The magnetization curve of the spin-½ Heisenberg three-leg triangular strip

Each cell n ∈ ℤ has spins aₙ, bₙ and cₙ of length ½ (ħ = 1), and

H = H₀ − h Sᶻ_total, with H₀ = Σₙ [aₙ·aₙ₊₁ + bₙ·bₙ₊₁ + cₙ·cₙ₊₁ + aₙ·bₙ + bₙ·cₙ + bₙ·aₙ₊₁ + cₙ·bₙ₊₁].

Bound M, the ground state's Sᶻ per cell, for h ≥ 0.

Bounds on energies, M and h are rounded outwards (lower ones down, upper ones up). Widths come from the printed bounds.

Let e(h) be the ground-state energy per cell. At h = 2, the translates of

K = a₁·a₂ + b₁·b₂ + c₁·c₂ + 0.5 a₁·b₁ + 0.5 a₂·b₂ + 0.5 b₁·c₁ + 0.5 b₂·c₂ + b₁·a₂ + c₁·b₂ − 0.75 aᶻ₁ − 1.25 aᶻ₂ − bᶻ₁ − bᶻ₂ − 1.25 cᶻ₁ − 0.75 cᶻ₂

add up to H. The lowest sectors of K begin at −2.377 for total Sᶻ = 0 (20 states), −2.5442 for 1 (15), −2.329 for 2 (6) and −1.25 for 3 (1). So e(2) ≥ −2.545.

Below, L ≤ e comes in the same way from clusters of up to ten spins, with the best added operator that cancels between translates. These are separate certificates, which are not printed, and L(2) = −2.166 improves on the bound from K. A matrix-product state with ⟨H₀⟩ ≤ ε and magnetization m (both rounded safely) gives e ≤ U = ε − hm, rounded up. Reversing all spins shows that M ≥ 0 for h > 0. A ground state at h is a trial state at h′, so (h′ − h)M ≤ U(h) − L(h′), and the best h′ on each side gives the last column. A cluster certificate proves M = 1.5 for h > 4.001.

h | ε | m | U | L | proved M
0 | −1.488 | 0 | −1.488 | −1.606 | within ±0.24
0.4 | −1.4676 | 0.1014 | −1.5081 | −1.624 | 0 to 0.36
0.8 | −1.4329 | 0.1666 | −1.5661 | −1.68 | 0 to 0.50
1.2 | −1.0906 | 0.5 | −1.6906 | −1.79 | 0.08 to 0.60
1.6 | −1.0906 | 0.5 | −1.8906 | −1.959 | 0.26 to 0.69
2 | −0.6114 | 0.7499 | −2.1112 | −2.166 | 0.40 to 0.97
2.4 | −0.0694 | 1 | −2.4694 | −2.499 | 0.75 to 1.06
2.8 | −0.0694 | 1 | −2.8694 | −2.899 | 0.92 to 1.12
3.2 | 0.211 | 1.0945 | −3.2914 | −3.316 | 0.99 to 1.18
3.6 | 0.5145 | 1.1834 | −3.7457 | −3.763 | 1.07 to 1.27
4 | 1.75001 | 1.5 | −4.24999 | −4.25001 | 1.21 to 1.5
4.4 | 1.75 | 1.5 | −4.85 | −4.85 | 1.5

The trial states stay at m ≈ 1/2 (1/3 of saturation) from h = 1.2 to 1.6, but with U − L up to 0.0994 there, M is held only loosely. The trial state at h = 1.2 has, averaged over n, ⟨aᶻₙ⟩ = 0.185, ⟨bᶻₙ⟩ = 0.129, ⟨cᶻₙ⟩ = 0.185, ⟨aₙ·aₙ₊₁⟩ = −0.214, ⟨bₙ·bₙ₊₁⟩ = −0.172, ⟨cₙ·cₙ₊₁⟩ = −0.214, ⟨aₙ·bₙ⟩ = −0.122, ⟨bₙ·cₙ⟩ = −0.122, ⟨bₙ·aₙ₊₁⟩ = −0.122 and ⟨cₙ·bₙ₊₁⟩ = −0.122.

The trial states stay at m ≈ 1 (2/3 of saturation) from h = 2.4 to 2.8, but with U − L up to 0.0296 there, M is held only loosely. The trial state at h = 2.4 has, averaged over n, ⟨aᶻₙ⟩ = 0.461, ⟨bᶻₙ⟩ = 0.077, ⟨cᶻₙ⟩ = 0.461, ⟨aₙ·aₙ₊₁⟩ = 0.209, ⟨bₙ·bₙ₊₁⟩ = −0.323, ⟨cₙ·cₙ₊₁⟩ = 0.209, ⟨aₙ·bₙ⟩ = −0.042, ⟨bₙ·cₙ⟩ = −0.042, ⟨bₙ·aₙ₊₁⟩ = −0.042 and ⟨cₙ·bₙ₊₁⟩ = −0.042.

At h = 1.6, the rows 0.8 and 2 give (−1.68 + 1.8906)/0.8 ≤ M ≤ (−1.8906 + 2.166)/0.4. That interval depends on the cluster (a run of sites in the order a₁, b₁, c₁, a₂, …) as follows.

best of up to three clusters of each length, by the sum of both L | L(0.8) | L(2) | M(1.6) | width, as a part of saturation | time
b₁…a₃ | −2.25001 | −2.412 | 0 to 1.31 | 87% | 0.1 s
b₁…b₃ | −2.052 | −2.301 | 0 to 1.03 | 69% | 0.1 s
a₁…b₃ | −1.876 | −2.241 | 0.01 to 0.88 | 58% | 0.3 s
b₁…a₄ | −1.716 | −2.199 | 0.21 to 0.78 | 38% | 1 s
first table (up to 10 spins) | −1.68 | −2.166 | 0.26 to 0.69 | 29% | 9 s

The rounded table can't prove an exactly flat plateau, but it limits how wide one can be. A state of magnetization M has ⟨H₀⟩ ≥ L + hM for every row of the first table. To be a ground state it must lie at or below every trial energy, which is possible only between the fields listed here for chosen values of M.

M | ⟨H₀⟩ ≥ | lowest h | highest h
0 | −1.606 | 0 | (−1.0906 + 1.606)/0.5 ≤ 1.04
1/2 | −1.159 | (−1.159 + 1.4329)/(0.5 − 0.1666) ≥ 0.82 | (−0.0694 + 1.159)/(1 − 0.5) ≤ 2.18
1 | −0.099 | (−0.099 + 0.6114)/(1 − 0.7499) ≥ 2.04 | (0.211 + 0.099)/(1.0945 − 1) ≤ 3.29